Bose–Hubbard model on the hexagonal diamond lattice at filling 3/4

Each site of the infinite hexagonal diamond lattice (puckered honeycomb layers, joined by axial bonds) holds any number of bosons, n = b†b. A site has 3 layer bonds and 1 axial bond.
H = −Σ_layer K_ij − Σ_axial K_ij + Σ u_i, with K_ij = b_i†b_j + h.c. and u = (5/2)n(n − 1).
Bound e, the lowest energy per site at mean density ⟨n⟩ = 3/4.

Bounds and percentage ranges are rounded outwards (lower ends down, upper ends up). Gaps and other percentages come from the printed numbers.

Anderson's bound writes H as a sum of overlapping cluster Hamiltonians h, each at least its lowest level. A chemical potential handles the density: replacing u by v = u + 1.88n shifts e by 1.41. Each h conserves N = Σ n, so small N can be diagonalized (levels at or near the minimum are rounded down, to certified floors). For the tail of large N, h is bounded by a sum of one-site floors, since ±K_ij ≤ n_i + n_j.
A layer bond has h = −K₁₂ + ¼(v₁ + v₂). On |1, 1⟩, |2, 0⟩ (symmetrized) it is [0.94, −2; −2, 2.19]. For N = 0…2 the lowest levels are 0, −0.5301, −0.5304. For whole n the floor is 0.625n² − 1.155n ≥ 0.7n − 1.23 on each end, so h ≥ 0.7N − 2.46, which is at least −0.36 from N = 3 on.
An axial bond has the same h as a layer bond.
So e ≥ −1.41 + 3/2 × (−0.5304) + 1/2 × (−0.5304) ≥ −2.471.

For the star of bonds around a site, let h be 0.57u + 0.71n at the centre, plus the mean of 0.32u + 0.72n − 1.5K over its 3 layer neighbours, plus 0.11u + 0.24n − 0.5K for its axial neighbour. For N = 0…9 the lowest levels are 0, −0.552, −0.843, −0.978, −0.98, −0.851, −0.589, −0.194, 0.331, 0.986. For whole n the floor is 1.425n² − 2.715n ≥ 0.7n − 1.99 on the centre, (4/15)n² − (79/150)n ≥ 0.7n − 104/75 on each of 3 tips and 0.275n² − 0.535n ≥ 0.7n − 1.37 on one tip, so h ≥ 0.7N − 7.52, which is at least −0.52 from N = 10 on. The stars add up to H with u replaced by u + 1.67n, so e ≥ −1.2525 − 0.98 ≥ −2.233.

Trial states bound e from above. The best Gutzwiller product of one-site states that was found has probabilities P(0), P(1), … ≈ 0.379, 0.501, 0.112, 0.008, <0.001, … with |⟨b⟩| = 0.83. From its unrounded amplitudes, on-site energy 0.688 and hopping −2.725 give e ≤ −2.037. Products of clusters of 2 sites, holding all the axial bonds, give −2.047. Those of 4 sites, holding 1/3 of the layer bonds and 1/2 of the axial bonds, give −2.053.

In the table, a cluster's bonds first have equal weights within a class, each with its share of its ends. Then each u, n and bond gets its own weight. The chemical potential is optimized for every entry. Sectors up to the listed N are certified one by one, on symmetric states, which hold the lowest level by Perron–Frobenius. A double star is a bond and every bond that touches it. Gaps from the reweighted bounds to −2.053 are relative to T = 2.72, the size of the hopping energy in the cluster product.
clusters | sites | N ≤ | states in the largest sector | e ≥ (equal) | e ≥ (reweighted) | gap | seconds
bonds | 2, 2 | 24 | 13 | −2.471 | −2.471 | 15% | 0.2
stars | 5 | 10 | 256 | −2.236 | −2.233 | 6.6% | 0.6
hexagons | 6, 6 | 10 | 784 | −2.242 | −2.238 | 6.8% | 0.6
double stars | 8, 8 | 15 | 29832 | −2.197 | −2.183 | 4.8% | 8

Once averaged over the lattice's symmetries, a state has the same ⟨n⟩, ⟨u⟩ and ⟨K⟩ throughout each class, and reweighting exploits that. The optimum of the equally weighted double stars has these uncertified averages:
part | averages | its best share of the class's u or K
α: 2 sites of degree 4 | ⟨n⟩ = 0.75, ⟨u⟩ = 0.604 | 0.51
β: 4 sites of degree 1 | ⟨n⟩ = 0.75, ⟨u⟩ = 0.524 | 0.15
γ: 2 sites of degree 1 | ⟨n⟩ = 0.76, ⟨u⟩ = 0.538 | 0.08
1 layer bond α–α | ⟨K⟩ = 1.30 | 0.29
4 layer bonds α–β | ⟨K⟩ = 1.39 | 0.46
2 axial bonds α–γ | ⟨K⟩ = 1.41 | 0.69
δ: 2 sites of degree 4 | ⟨n⟩ = 0.75, ⟨u⟩ = 0.608 | 0.18
ε: 6 sites of degree 1 | ⟨n⟩ = 0.75, ⟨u⟩ = 0.534 | 0.08
6 layer bonds δ–ε | ⟨K⟩ = 1.40 | 0.25
1 axial bond δ–δ | ⟨K⟩ = 1.33 | 0.31
After reweighting, ⟨u⟩ = 0.587 on sites, ⟨K⟩ = 1.38 on layer bonds and ⟨K⟩ = 1.38 on axial bonds. Leaving the weights of n, of u or of the bonds unoptimized gives −2.183, −2.190 or −2.195. With all weights free, also making equivalent sites agree on every P(n) up to n = 4 adds nothing visible. Thus −2.183 ≤ e ≤ −2.053, and the Gutzwiller bound is too high by 0.58% to 5.4% of T.

With the hopping scaled by s, using reweighted stars:
s | e ≥ | Gutzwiller e ≤ | its largest |⟨b⟩|
1/4 | −0.356 | −0.269 | 0.61
1/2 | −0.902 | −0.756 | 0.76
3/4 | −1.546 | −1.371 | 0.80
5/4 | −2.940 | −2.728 | 0.84
3/2 | −3.659 | −3.435 | 0.84
2 | −5.117 | −4.873 | 0.85
As e is concave in s, the true hopping energy at s = 1 is at least (−5.117 + 2.053)/1 = −3.064 and at most (−2.053 + 0.902)/0.5 = −2.302.